How strongly is ²⁷Al⁺–²⁰Ne bound?

Let ρ = r/(3.2 Å) > 0 be the scaled separation in ²⁷Al⁺–²⁰Ne, and u = 1/ρ. At rotational quantum number J, in cm⁻¹,

H = −B d²/dρ² + BJ(J + 1)u² + V, B = 0.1434, V = −123u⁴ − 611u⁶ + 533u⁸.

B belongs to the reduced mass 11.48 daltons. V was fitted to counterpoise-corrected CCSD(T) energies in a diffuse triple-zeta basis from 2.8 to 6.4 Å (rms error 2% of the depth), so its coefficients are not the true long-range constants. The rounded numbers define H, whose continuum starts at 0.

Bound the lowest energy E at J = 0, and find the highest J at which H has a negative eigenvalue. All claims are about this model, not about experiment.

Bounds, including the tabulated min U and any figure marked "at least" or "at most", are rounded outwards (lower ones down, upper ones up). The percentages below come from the printed numbers.

V is lowest at u = 0.9888 (r = 3.236 Å), so E ≥ −201.59. The harmonic quantum there is 49.49. For any W(u), H = B(−d/dρ + W)(d/dρ + W) + U at J = 0, with U = V − 0.1434(W² + u² dW/du), so E ≥ min U. The wall 533u⁸ keeps U bounded below only if W has degree at most 4, with a top coefficient of at most 61.0 in size. With a constant and one power, the bounds and their slack (the distance to the best upper bound below, −177.7287) are:

W | min U | slack/zero-point energy (23.9)
37 − 38u | −197 | 81%
36 − 38u² | −192 | 60%
36 − 39u³ | −186.0 | 35%
35.5 − 39.6u⁴ | −181.0 | 14%

The best of these has U ≈ −180.720 + 280.183u⁴ + 22.715u⁵ − 611.000u⁶ + 308.126u⁸, with minima −180.72 at u = 0 and −180.91 at u = 0.99. Each row below adds the power for which the search found the highest bound (the time is for its last solution alone):

added | W | min U | slack | time
u² | 30.2024 + 22.48u² − 57.4296u⁴ | −177.742 | 0.056% | 400 ms
u | 35.14654 − 13.46105u + 32.79703u² − 59.23036u⁴ | −177.7366 | 0.033% | 400 ms
u³ | 35.0674 − 11.8594u + 28.4156u² + 4.2773u³ − 60.6487u⁴ | −177.7358 | 0.030% | 100 ms

From above, ρ^174 exp(−168.4ρ) has ⟨uⁿ⟩ = 336.8ⁿ(348 − n)!/348!. Its kinetic energy is 11.719 and ⟨V⟩ = −109.797 − 524.345 + 444.905, so E ≤ −177.51. With the same exponential, Ritz's method gives −177.725 with ρ^173 to ρ^176 and −177.7287 with ρ^171 to ρ^180. The dissociation energy of ²⁷Al⁺–²⁰Ne thus lies in [177.7287, 177.7358] cm⁻¹, at least 88.1% of the well's depth. The harmonic level, min V plus half the quantum or −176.845, is too high by at least 0.88.

Rotation unbinds the pair once 0.1434J(J + 1) + U/u² ≥ 0 everywhere. With W = 0, V/u² ≥ −218.69, which rules out J ≥ 39. With W = 33.33005u + 5.40814u² + 8.92323u³ − 60.86075u⁴,

U/u² ≈ −164.081 − 53.248u − 216.331u² + 602.841u³ − 528.020u⁴ + 155.754u⁵ + 1.842u⁶ ≥ −201.248,

and 0.1434·37·38 = 201.6204 rules out J ≥ 37. At J = 36, 60 powers of ρ give an energy of at most −8.37. So the last bound rotational level of ²⁷Al⁺–²⁰Ne has J = 36.

Gaps and ratios use the printed bounds unless stated. Intermediate decimals and uncertified values are each rounded from full precision, but the harmonic level uses the printed min V and quantum. The final lower bound is that of the W with 5 adjustable terms.